Choosing N-representability conditions beyond P, Q and G: one N–Cl σ bond and two N–H σ bonds of chloramine with the three bonds at N each 40° out of plane

Chloramine (ClH₂N, SMILES NCl), with the three bonds at N each 40° out of plane. Bond lengths in Å: N–Cl 1.75; N–H3, N–H4 1.02. We keep 6 electrons in 6 localized RHF/6-31G* orbitals, and freeze the other 20. Filled in the mean field: 1 = σ(N–H3), 2 = σ(N–H4), 3 = σ(N–Cl). Empty: 4 = σ*(N–Cl), 5 = σ*(N–H3), 6 = σ*(N–H4).

H = Σ h_pq E_pq + ½ Σ (pq|rs)(E_pq E_rs − δ_qr E_ps), where E_pq = a_p†a_q + b_p†b_q, and a and b annihilate up and down electrons. Our bounds are for this finite model, defined by these rounded integrals, with h_pq = h_qp, (pq|rs) = (qp|rs) = (rs|pq) and all others zero. Repulsion integrals under 15 were replaced by their mean field. All energies are in millihartree.
h11 = −3492, h22 = −3492, h33 = −3139, h44 = −2537, h55 = −2413, h66 = −2413, h12 = −265, h13 = −206, h14 = −67, h15 = −392, h16 = −71, h23 = −206, h24 = −67, h25 = −71, h26 = −392, h34 = −513, h35 = −17, h36 = −17, h45 = −1, h46 = −1, h56 = −6
(11|11) = 766, (11|22) = 513, (11|33) = 452, (11|44) = 467, (11|55) = 673, (11|66) = 474, (22|22) = 766, (22|33) = 452, (22|44) = 467, (22|55) = 474, (22|66) = 673, (33|33) = 616, (33|44) = 547, (33|55) = 417, (33|66) = 417, (44|44) = 548, (44|55) = 434, (44|66) = 434, (55|55) = 656, (55|66) = 443, (66|66) = 656
(12|12) = 28, (13|13) = 22, (14|14) = 24, (15|15) = 170, (16|16) = 19, (23|23) = 22, (24|24) = 24, (25|25) = 19, (26|26) = 170, (34|34) = 153, (45|45) = 17, (46|46) = 17, (56|56) = 16
(11|12) = 34, (11|13) = 23, (11|14) = 18, (11|15) = 40, (11|16) = 29, (11|25) = 21, (11|26) = 108, (11|34) = 132, (22|12) = 34, (22|15) = 108, (22|16) = 21, (22|23) = 23, (22|24) = 18, (22|25) = 29, (22|26) = 40, (22|34) = 132, (33|13) = 31, (33|14) = 25, (33|15) = 78, (33|23) = 31, (33|24) = 25, (33|26) = 78, (33|34) = 26, (33|35) = 17, (33|36) = 17, (44|13) = 18, (44|14) = 15, (44|15) = 104, (44|23) = 18, (44|24) = 15, (44|26) = 104, (44|34) = 66, (55|12) = 22, (55|13) = 16, (55|16) = 19, (55|26) = 98, (55|34) = 117, (66|12) = 22, (66|15) = 98, (66|23) = 16, (66|25) = 19, (66|34) = 117
(12|16) = 20, (12|25) = 20, (12|56) = 17, (13|14) = 20, (13|45) = 15, (14|45) = 18, (15|26) = 63, (15|34) = 64, (16|25) = 16, (16|56) = 15, (23|24) = 20, (23|46) = 15, (24|46) = 18, (25|56) = 15, (26|34) = 64

How cheaply can we bound the energy E of the lowest singlet to within 1? The variational 2-RDM (two-electron reduced density matrix) lower bound, or bootstrap, is a semidefinite program. Its unknowns are the one- and two-body moments (expectation values), and it minimizes ⟨H⟩ under conditions that the true state meets. The moments that it finds, the minimizer, need not be those of any state. They can be taken real, and averaged over spin rotations. We start with the sum rules ⟨N⟩ = 6, ⟨E_pq N⟩ = 6⟨E_pq⟩ and ⟨S²⟩ = 0, and with ⟨O†O⟩ ≥ 0 for every O that removes two electrons (the P condition), adds two (Q) or moves one (G). At each step we try further conditions, going on to larger ones, up to a limit, if none gains much. We shortlist them by their results, and from that list keep the cheapest that meets the target, or else the cheapest that gains at least two thirds as much as the best.

For orbital 1, say, α1 = a1†a1, β1 = b1†b1, α1′ = 1 − α1, n1 = E11, m1 = 2 − n1, S1 is its spin, and z1, s1 and d1 project on zero, single and double occupation. A configuration lists the number of electrons in each orbital. The upper bound comes from a truncated configuration-interaction (CI) trial state, here multireference CISD (up to two electrons moved from 222000 or 220200), at −12641.83. Its main configurations, with their weights rounded down, are 222000 96.1%, 220200 1.3%, 022020 0.75%, 202002 0.75%, 121110 0.28%, 211101 0.28%. We build several such states with the help of full CI, which is affordable here, and pick one with a small error. Full CI also guides the search, by showing how much is left to gain. Numbers are computed in floating point unless they are called proved. Proved bounds are rounded outwards. Unproved energies and gains can be off by 1 in their last digit, as we round them so that they add up. Working uses the printed numbers, an expectation value given without working uses the unrounded moments, and a 0 may be a small number rounded.

Step 1. P, Q and G give −12646.05, which leaves a gap of 4.22. We show a few of the moments, rounded, in units of 10⁻⁴. We mostly pick ones that differ a lot from the trial state's, or that a test below depends on.
moment | meaning | trial state | minimizer
d4 | σ*(N–Cl) doubly occupied | 147 | 165
z1 | σ(N–H3) empty | 81 | 102
m1m3 | holes in σ(N–H3) times holes in σ(N–Cl) | 41 | 121
n5n6 | electrons in σ*(N–H3) times electrons in σ*(N–H4) | 20 | 94
S3·S4 | spin correlation of σ(N–Cl) and σ*(N–Cl) | −43 | −42
E51² | a pair from σ(N–H3) to σ*(N–H3) | −1739 | −1905
E12E65 | electrons from σ(N–H4) to σ(N–H3) and from σ*(N–H3) to σ*(N–H4) | −168 | −220
Against the trial state, the minimizer changes the terms of H that move no electrons by +7.7. Among the others, it saves most on moving a pair from σ(N–H3) to σ*(N–H3) (−2.8), then a pair from σ(N–H4) to σ*(N–H4) (−2.8), then two electrons from σ(N–H3) and σ(N–Cl) to σ*(N–Cl) and σ*(N–H3) (−1.4).
With K = n4 + n5 + n6 electrons excited, ⟨K(K − 1)⟩/⟨K⟩ would be 1 for double excitations alone. It is 1.04 in the trial state and 1.53 in the minimizer, whose excitations come in larger bunches.

To find the numbered tests, we scan thousands of simple inequalities at the minimizer, and pick a few that it breaks, favouring short ones with a large estimated gain. For contrast, we sometimes add one that it meets.

(1) The spin of σ*(N–Cl) can't pair fully with σ(N–Cl) and σ*(N–H4) at once. They have spin j ≤ 1, and its product with a spin ½ is at least −(j + 1)/2. So S4·(S3 + S6) ≥ −s4.
⟨s4 + S3·S4 + S4·S6⟩ = 52 + (−42) + (−2) = 8, so it holds. The trial state gives 13.1.

Erdahl's T2 condition is ⟨O†O + OO†⟩ ≥ 0 for any sum O of products of a creator followed by two annihilators. The three-body terms cancel.
(2) This tests the amplitude for moving two electrons from σ(N–H4) and σ*(N–H3) to σ(N–H3) and σ*(N–H4) with the T2 operators u = b1†a1a5, v = b2†a2a5 and w = b2†a1a6, writing (u,v) for ⟨u†v + vu†⟩.
(u,u) = ⟨α1β1′α5 + α1′β1α5′⟩ = ⟨½ m1 − z1 + ⅔ S1·S5⟩ = ½(250) − 102 + ⅔(−31) ≈ 2.3
(v,v) = ⟨α2β2′α5 + α2′β2α5′⟩ = ⟨½ m2 − z2 + ⅔ S2·S5⟩ = ½(250) − 102 + ⅔(9) = 29
(w,w) = ⟨α1β2′α6 + α1′β2α6′⟩ = ⟨½ m1 − ¼ m1m2 − ¼ m1n6 + ¼ m2n6 + ⅓ S1·S2 + ⅓ S1·S6 + ⅓ S2·S6⟩ = ½(250) − ¼(72) − ¼(85) + ¼(438) + ⅓(−9) + ⅓(9) + ⅓(−31) ≈ 185
(u,v) = ⟨−a1†b2†b1a2⟩ = ⟨⅔ S1·S2⟩ = ⅔(−9) = −6
(u,w) = ⟨−a6†b1†b2a5⟩ = ⟨−⅓ E12E65 − ⅙ E62E15⟩ = −⅓(−220) − ⅙(214) ≈ 38
(v,w) = ⟨a1†a6†a5a2⟩ = ⟨⅙ E12E65 − ⅙ E62E15⟩ = ⅙(−220) − ⅙(214) ≈ −72
For O = 5u − 3v − 2w, (O,O) = 25(2.3) + 9(29) + 4(185) − 30(−6) − 20(38) + 12(−72) = −385.5, which is impossible. The trial state gives 211. Mixing in 385.5/596.5 ≈ 65% of the trial state would repair it, so alone it can close at most that much of the gap.

(3) An odd number of electrons in σ(N–Cl) leaves a net spin. With Y = m3 − 1 and T = S3 + 2 S4, Y + 2Tz is odd, so its square is at least 1, and averaging over rotations gives 3Y² + 4T² ≥ 3.
⟨Y²⟩ = ⟨1 − m3 + 2 z3⟩ = 10000 − 370 + 2(147) = 9924
⟨T²⟩ = ⟨¾ s3 + 3 s4 + 4 S3·S4⟩ = ¾(75) + 3(52) + 4(−42) ≈ 44
⟨3Y² + 4T² − 3⟩ = 3(9924) + 4(44) − 30000 = −52, which is impossible. The trial state gives 18.3. So alone it can close at most 52/70.3 ≈ 74% of the gap.

T1 is like T2, but for products of three annihilators. Braces limit O to some orbitals. Three sets in braces give the orbitals for each of O's three factors. Doublet or quartet limits O to that spin.
A condition's cost is its number of Lagrange multipliers: one for an equation or inequality, and r(r + 1)/2 for each spin block with r rows, which makes 2034 for P, Q and G. Its least eigenvalue is that of its matrix at the current minimizer, in the moments' units, with a row for each distinct product of operators. Its gain is the rise in the bound when we add it and solve again.
To search for good orbitals for a type of condition, we estimate the gains of many choices, solve with up to three of the most promising, and list the best. Other candidates may just take the orbitals of a numbered test. In all we solve with 25 conditions, and list 12. From a long list like this one we also drop some at random, but never the best of all.
condition | cost | least eigenvalue | gain
(2) alone | 1 | – | 0.12
(3) alone | 1 | – | 0.01
(3) for every choice of orbitals | 30 | – | 0.01
quartet T2 on {1,3,4} | 45 | −9.3 | 0.10
quartet T2 on {1,4,5}†{1,4}{3,4} | 45 | −8.5 | 0.13
T2 on {1,2}†{1,2}{5,6} | 172 | −13 | 0.28
T2 on {2,4}†{2,3}{4,6} | 172 | −13 | 0.14
T1 on {1,4}{1,3,5}{3,4,5} | 181 | −21 | 0.40
T1 on {1,2,5,6} | 220 | −16 | 0.69
T1 on {1,3,4,5} | 220 | −22 | 0.45
quartet T2 on {1,2,5,6} | 300 | −15 | 0.77
quartet T2 on {1,3,4,5,6}†{1,4,5}{3,4,5} | 465 | −24 | 0.55
We keep T1 on {1,2,5,6}, and the gap falls to 3.53.

Step 2.
moment | meaning | trial state | minimizer
d4 | σ*(N–Cl) doubly occupied | 147 | 168
m1n4 | holes in σ(N–H3) times electrons in σ*(N–Cl) | 52 | 146
m2n4 | holes in σ(N–H4) times electrons in σ*(N–Cl) | 52 | 146
E51² | a pair from σ(N–H3) to σ*(N–H3) | −1739 | −1845
E31E54 | electrons from σ(N–H3) to σ(N–Cl) and from σ*(N–Cl) to σ*(N–H3) | −150 | −227
⟨K(K − 1)⟩/⟨K⟩ is 1.48, against 1.04 in the trial state.

(4) This tests the amplitude for moving two electrons from σ(N–H3) and σ*(N–Cl) to σ(N–Cl) and σ*(N–H3) with the T2 operators u = b4†a3a4, v = b5†a1a4 and w = b6†a2a4.
(u,u) = ⟨α3α4β4′ + α3′α4′β4⟩ = ⟨½ n4 − d4 + ⅔ S3·S4⟩ = 0
(v,v) = ⟨α1α4β5′ + α1′α4′β5⟩ = ⟨½ n4 − ¼ m1n4 + ¼ m1n5 − ¼ n4n5 + ⅓ S1·S4 + ⅓ S1·S5 + ⅓ S4·S5⟩ = 222
(w,w) = ⟨α2α4β6′ + α2′α4′β6⟩ = ⟨½ n4 − ¼ m2n4 + ¼ m2n6 − ¼ n4n6 + ⅓ S2·S4 + ⅓ S2·S6 + ⅓ S4·S6⟩ = 222
(u,v) = ⟨−a3†b5†b4a1⟩ = ⟨−⅓ E31E54 − ⅙ E51E34⟩ = 27
(u,w) = ⟨−a3†b6†b4a2⟩ = ⟨−⅓ E32E64 − ⅙ E62E34⟩ = 27
(v,w) = ⟨−a1†b6†b5a2⟩ = ⟨−⅓ E12E65 − ⅙ E62E15⟩ = 28
For O = 10u − v − w, (O,O) = 100(0) + 222 + 222 − 20(27) − 20(27) + 2(28) = −580, which is impossible. The trial state gives 302.

T2′ extends T2 by letting each of its two squares add its own single annihilators, on any of the same orbitals, to O. We can ask that a few orbitals have a positive reduced density matrix, with only the electron numbers and spins that the other orbitals can complete. Its higher moments are new unknowns, shared with any other condition on those orbitals. A density matrix has a row for each allowed state. Higher moments are chosen to make the least eigenvalue as large as possible, even where kept conditions share them.
We solve with 18 conditions, and list 8.
condition | cost | least eigenvalue | gain
quartet T2 on {3,4,6} | 45 | −9.2 | 0.09
T2′ on {3,4} | 81 | −0.55 | 0.00
T2 on {4,5,6}†{4}{1,2,3} | 216 | −9.4 | 0.15
T1 on {2,3,4,6} | 220 | −22 | 0.31
density matrices of all pairs | 225 | −0.14 | 0.00
quartet T2 on {1,2,5,6} | 300 | −3.6 | 0.12
T2 on {1,2,3,4}†{5}{1,2,4,5} | 484 | −17 | 0.16
T1 on {3,4}{1,2,3,4}{1,2,4,6} | 510 | −23 | 0.52
The last addition has cut the gain of quartet T2 on {1,2,5,6} from 0.77 to 0.12. We keep T1 on {3,4}{1,2,3,4}{1,2,4,6}, and the gap falls to 3.01.

Step 3.
moment | meaning | trial state | minimizer
d5 | σ*(N–H3) doubly occupied | 81 | 90
m1n4 | holes in σ(N–H3) times electrons in σ*(N–Cl) | 52 | 150
n4n5 | electrons in σ*(N–Cl) times electrons in σ*(N–H3) | 38 | 123
E51² | a pair from σ(N–H3) to σ*(N–H3) | −1739 | −1847
E31E54 | electrons from σ(N–H3) to σ(N–Cl) and from σ*(N–Cl) to σ*(N–H3) | −150 | −225
⟨K(K − 1)⟩/⟨K⟩ is 1.41, against 1.04 in the trial state.

(5) This tests the amplitude for moving two electrons from σ(N–H3) and σ*(N–Cl) to σ(N–Cl) and σ*(N–H3) with the T2 operators u = b5†a3a5, v = b3†a3a4, w = b5†a1a4 and x = b6†a3a6.
(u,u) = ⟨α3α5β5′ + α3′α5′β5⟩ = ⟨½ n5 − d5 + ⅔ S3·S5⟩ = 27
(v,v) = ⟨α3β3′α4 + α3′β3α4′⟩ = ⟨½ m3 − z3 + ⅔ S3·S4⟩ = 9
(w,w) = ⟨α1α4β5′ + α1′α4′β5⟩ = ⟨½ n4 − ¼ m1n4 + ¼ m1n5 − ¼ n4n5 + ⅓ S1·S4 + ⅓ S1·S5 + ⅓ S4·S5⟩ = 219
(x,x) = ⟨α3α6β6′ + α3′α6′β6⟩ = ⟨½ n6 − d6 + ⅔ S3·S6⟩ = 33
(u,v) = ⟨−a4†b5†b3a5⟩ = ⟨−⅙ E43n5 − ⅓ E53E45⟩ = −8
(u,w) = ⟨a3†a5†a4a1⟩ = ⟨⅙ E31E54 − ⅙ E51E34⟩ = −86
(u,x) = ⟨−a5†b6†b5a6⟩ = ⟨⅔ S5·S6⟩ = −8
(v,w) = ⟨−a3†b5†b3a1⟩ = ⟨⅙ E51m3 − ⅓ E53E31⟩ = −5
(v,x) = ⟨−a4†b6†b3a6⟩ = ⟨−⅙ E43n6 − ⅓ E63E46⟩ = 0
(w,x) = 0
For O = 5u + 2v + 2w + x, (O,O) = 25(27) + 4(9) + 4(219) + 33 + 20(−8) + 20(−86) + 10(−8) + 8(−5) + 4(0) + 4(0) = −380, which is impossible. The trial state gives 216.

Occupation probabilities are only the diagonal of a density matrix: each pattern of up and down electrons on the orbitals gets a nonnegative probability.
We solve with 22 conditions, and list 10.
condition | cost | least eigenvalue | gain
(5) with any coefficients | 10 | −11 | 0.12
occupation probabilities of {3,4,5} | 36 | −0.03 | 0.00
quartet T2 on {3,4,6} | 45 | −2.8 | 0.03
T1 on {2,3,4,6} | 220 | −3.9 | 0.04
T1 on {1,3,4,5} | 220 | −25 | 0.32
T1 on {1,5}{1,3,4,5}{2,3,4,5} | 510 | −26 | 0.43
T2 on {3,4}†{1,3,5}{1,3,4,5} | 543 | −25 | 0.22
T1 on {1,2,3,4,5} | 875 | −28 | 0.49
T1 on {1,4,5}{1,2,3,4}{1,4,5,6} | 1217 | −27 | 0.62
T2 on {1,3,4,5}†{1,5}{1,3,4,5} | 1386 | −30 | 0.30
We keep T1 on {1,5}{1,3,4,5}{2,3,4,5}, and the gap falls to 2.58.

Step 4. The unit is now 10⁻⁵.
moment | meaning | trial state | minimizer
d5 | σ*(N–H3) doubly occupied | 805 | 898
m1m2 | holes in σ(N–H3) times holes in σ(N–H4) | 232 | 723
m2n4 | holes in σ(N–H4) times electrons in σ*(N–Cl) | 519 | 1074
E51² | a pair from σ(N–H3) to σ*(N–H3) | −17388 | −18298
E12E65 | electrons from σ(N–H4) to σ(N–H3) and from σ*(N–H3) to σ*(N–H4) | −1681 | −1953
Against the trial state, the minimizer changes the terms of H that move no electrons by +5.98. Among the others, it saves most on moving a pair from σ(N–H3) to σ*(N–H3) (−1.55), then a pair from σ(N–H4) to σ*(N–H4) (−1.52), then two electrons from σ(N–H3) and σ(N–Cl) to σ*(N–Cl) and σ*(N–H3) (−1.14).
⟨K(K − 1)⟩/⟨K⟩ is 1.30, against 1.04 in the trial state.

(6) This tests the amplitude for moving two electrons from σ(N–H4) and σ*(N–H3) to σ(N–H3) and σ*(N–H4) with the T2 operators u = b5†a1a5, v = b6†a1a6, w = b2†a1a2 and x = b6†a2a5.
(u,u) = ⟨α1α5β5′ + α1′α5′β5⟩ = ⟨½ n5 − d5 + ⅔ S1·S5⟩ = 43
(v,v) = ⟨α1α6β6′ + α1′α6′β6⟩ = ⟨½ n6 − d6 + ⅔ S1·S6⟩ = 335
(w,w) = ⟨α1α2β2′ + α1′α2′β2⟩ = ⟨½ m2 − z2 + ⅔ S1·S2⟩ = 173
(x,x) = ⟨α2α5β6′ + α2′α5′β6⟩ = ⟨½ n5 − ¼ m2n5 + ¼ m2n6 − ¼ n5n6 + ⅓ S2·S5 + ⅓ S2·S6 + ⅓ S5·S6⟩ = 1734
(u,v) = ⟨−a5†b6†b5a6⟩ = ⟨⅔ S5·S6⟩ = −82
(u,w) = ⟨−a2†b5†b2a5⟩ = ⟨⅔ S2·S5⟩ = 63
(u,x) = ⟨−a1†b6†b5a2⟩ = ⟨−⅓ E12E65 − ⅙ E62E15⟩ = 286
(v,w) = ⟨−a2†b6†b2a6⟩ = ⟨⅔ S2·S6⟩ = −224
(v,x) = ⟨a1†a6†a5a2⟩ = ⟨⅙ E12E65 − ⅙ E62E15⟩ = −690
(w,x) = ⟨a1†b6†b2a5⟩ = ⟨⅙ E12E65 + ⅓ E62E15⟩ = 405
For O = 3u − 2v − w − x, (O,O) = 9(43) + 4(335) + 173 + 1734 − 12(−82) − 6(63) − 6(286) + 4(−224) + 4(−690) + 2(405) = −322, which is impossible. The trial state gives 118. So alone it can close at most 322/440 ≈ 73% of the gap.

We solve with 15 conditions, and list 8.
condition | cost | least eigenvalue | gain
(6) alone | 1 | – | 0.04
T2′ on {1,2} | 81 | 145 | 0.00
quartet T2 on {1,2,5,6} | 300 | −40 | 0.13
density matrix of {1,2,5,6} | 860 | −4.1 | 0.52
T1 on {1,2,3,5,6} | 875 | −48 | 0.22
T1 on {1,4,5}{1,2,3,4}{1,4,5,6} | 1217 | −78 | 0.21
T1 on {3,4}{1,2,4,6}{1,2,3,5,6} | 1264 | −121 | 0.30
T2 on {1,2,5,6}†{1,5}{1,2,5,6} | 1386 | −52 | 0.13
We keep the density matrix of {1,2,5,6}, and the gap falls to 2.06.

Step 5.
moment | meaning | trial state | minimizer
d4 | σ*(N–Cl) doubly occupied | 1466 | 1546
m3n6 | holes in σ(N–Cl) times electrons in σ*(N–H4) | 391 | 973
n4n6 | electrons in σ*(N–Cl) times electrons in σ*(N–H4) | 376 | 957
S2·S4 | spin correlation of σ(N–H4) and σ*(N–Cl) | 23 | 90
E51² | a pair from σ(N–H3) to σ*(N–H3) | −17388 | −18195
⟨K(K − 1)⟩/⟨K⟩ is 1.25, against 1.04 in the trial state.

(7) W = 5 S3·S4 − 3 S2·S4 vanishes unless σ*(N–Cl) has an unpaired electron. If only orbital 3 has one too, W ≥ −15/4, and if only 2 has, W ≥ −¾. If both have, W is ½ in the quartet and −4 or 3 in the doublets. So W ≥ −4 s4.
⟨4 s4 + 5 S3·S4 − 3 S2·S4⟩ = 4(599) + 5(−454) − 3(90) = −144, which is impossible. The trial state gives 137.

(8) This tests the spins and occupations of σ(N–Cl), σ*(N–Cl) and σ*(N–H4) with the T2 operators u = b4†a3a4, v = b5†a3a5 and w = b6†a3a6.
(u,u) = ⟨α3α4β4′ + α3′α4′β4⟩ = ⟨½ n4 − d4 + ⅔ S3·S4⟩ = ½(3690) − 1546 + ⅔(−454) ≈ −3.7, which is already impossible
(v,v) = ⟨α3α5β5′ + α3′α5′β5⟩ = ⟨½ n5 − d5 + ⅔ S3·S5⟩ = ½(2336) − 882 + ⅔(54) = 322
(w,w) = ⟨α3α6β6′ + α3′α6′β6⟩ = ⟨½ n6 − d6 + ⅔ S3·S6⟩ = ½(2326) − 877 + ⅔(62) ≈ 327
(u,v) = ⟨−a4†b5†b4a5⟩ = ⟨⅔ S4·S5⟩ = ⅔(−75) = −50
(u,w) = ⟨−a4†b6†b4a6⟩ = ⟨⅔ S4·S6⟩ = ⅔(−84) = −56
(v,w) = ⟨−a5†b6†b5a6⟩ = ⟨⅔ S5·S6⟩ = ⅔(−123) = −82
For O = 6u + v + w, (O,O) = 36(−3.7) + 322 + 327 + 12(−50) + 12(−56) + 2(−82) ≈ −920, which is impossible. The trial state gives 208.

We solve with 26 conditions, and list 12.
condition | cost | least eigenvalue | gain
(8) with any coefficients | 6 | −24 | 0.05
occupation probabilities of {2,3,4} | 36 | −0.17 | 0.00
density matrix of {2,3,4} | 105 | −2.9 | 0.05
(7) for every choice of orbitals | 120 | – | 0.02
T1 on {1,2,3,4,6} | 875 | −60 | 0.12
T1 on {1,4}{2,3,5,6}{1,2,3,5,6} | 1126 | −40 | 0.09
T2 on {1,2,3,4}†{3,4}{1,2,4} | 1200 | −42 | 0.12
T1 on {3,4}{1,2,4,6}{1,2,3,5,6} | 1264 | −51 | 0.15
T2 on {1,2,3,4}†{2,3,4}{3,4,6} | 1896 | −49 | 0.10
all of T1 | 2695 | −81 | 0.41
quartet T2 on {1,2,4,5,6}†{1,3,4,5,6}{2,3,4,5,6} | 2850 | −65 | 0.37
T2′ on {1,2,3,4} | 2928 | −70 | 0.15
We keep all of T1, and the gap falls to 1.65.

Step 6.
moment | meaning | trial state | minimizer
d4 | σ*(N–Cl) doubly occupied | 1466 | 1518
n5 | electrons in σ*(N–H3) | 2109 | 2288
n6 | electrons in σ*(N–H4) | 2109 | 2288
S3·S4 | spin correlation of σ(N–Cl) and σ*(N–Cl) | −433 | −467
E51² | a pair from σ(N–H3) to σ*(N–H3) | −17388 | −18085

(9) This tests the spins and occupations of σ(N–Cl), σ*(N–Cl) and σ*(N–H3) with the T2 operators u = b4†a3a4, v = b5†a3a5, w = b6†a3a6 and x = b4†a4a5.
(u,u) = ⟨α3α4β4′ + α3′α4′β4⟩ = ⟨½ n4 − d4 + ⅔ S3·S4⟩ = 5
(v,v) = ⟨α3α5β5′ + α3′α5′β5⟩ = ⟨½ n5 − d5 + ⅔ S3·S5⟩ = 306
(w,w) = ⟨α3α6β6′ + α3′α6′β6⟩ = ⟨½ n6 − d6 + ⅔ S3·S6⟩ = 306
(x,x) = ⟨α4β4′α5 + α4′β4α5′⟩ = ⟨½ n4 − d4 + ⅔ S4·S5⟩ = 284
(u,v) = ⟨−a4†b5†b4a5⟩ = ⟨⅔ S4·S5⟩ = −33
(u,w) = ⟨−a4†b6†b4a6⟩ = ⟨⅔ S4·S6⟩ = −33
(u,x) = ⟨−a5†a3α4 + a5†a3β4⟩ = ⟨⅙ E53n4 + ⅓ E43E54⟩ = 20
(v,w) = ⟨−a5†b6†b5a6⟩ = ⟨⅔ S5·S6⟩ = −82
(v,x) = ⟨−a4†b5†b4a3⟩ = ⟨−⅙ E53n4 − ⅓ E43E54⟩ = −20
(w,x) = 0
For O = 14u + 2v + 2w − x, (O,O) = 196(5) + 4(306) + 4(306) + 284 + 56(−33) + 56(−33) − 28(20) + 8(−82) − 4(−20) − 4(0) = −1120, which is impossible. The trial state gives 995.

We solve with 14 conditions, and list 8.
condition | cost | least eigenvalue | gain
occupation probabilities of {3,4,5} | 36 | 0.34 | 0.00
density matrices of all pairs | 225 | 1.3 | 0.00
quartet T2 on {1,2,3,4,5,6}†{3,5,6}{4,5,6} | 666 | −10 | 0.03
T2 on {4,5,6}†{3,4}{4,5,6} | 681 | −6.5 | 0.01
density matrix of {3,4,5,6} | 860 | −0.33 | 0.03
quartet T2 on {1,2,3,5,6} | 1275 | −5.2 | 0.03
quartet T2 | 4095 | −19 | 0.10
all of T2 | 27531 | −61 | 0.70
We keep all of T2, and the gap falls to 0.95.

These six additions cost 32326, and meet the target. Leaving out each addition in turn would lose 0.00, 0.00, 0.00, 0.01, 0.01 and 0.70. So all of T1, the costliest that the target can spare, could now be dropped, which would save 2695 and leave a gap of 0.96. For comparison, P, Q and G would leave 1.82 with all of T1 at a cost of 2695, or 0.96 with all of T2′ at a cost of 30201.

For the conditions that we kept, the Lagrange multipliers write H as a constant plus terms with nonnegative expectation values (a sum-of-squares certificate, too long to print). Rounding them and the trial state, checking in exact arithmetic and rounding the result outwards proves −12642.79 ≤ E ≤ −12641.83.
Evaluating the certificate in the trial state shows where the remaining gap is, rounded so as to add up: 0.21 in G and 0.74 in all of T2. The other conditions have under 0.01 each. Full CI gives −12642.68, so 0.85 of the gap is the trial state's own error.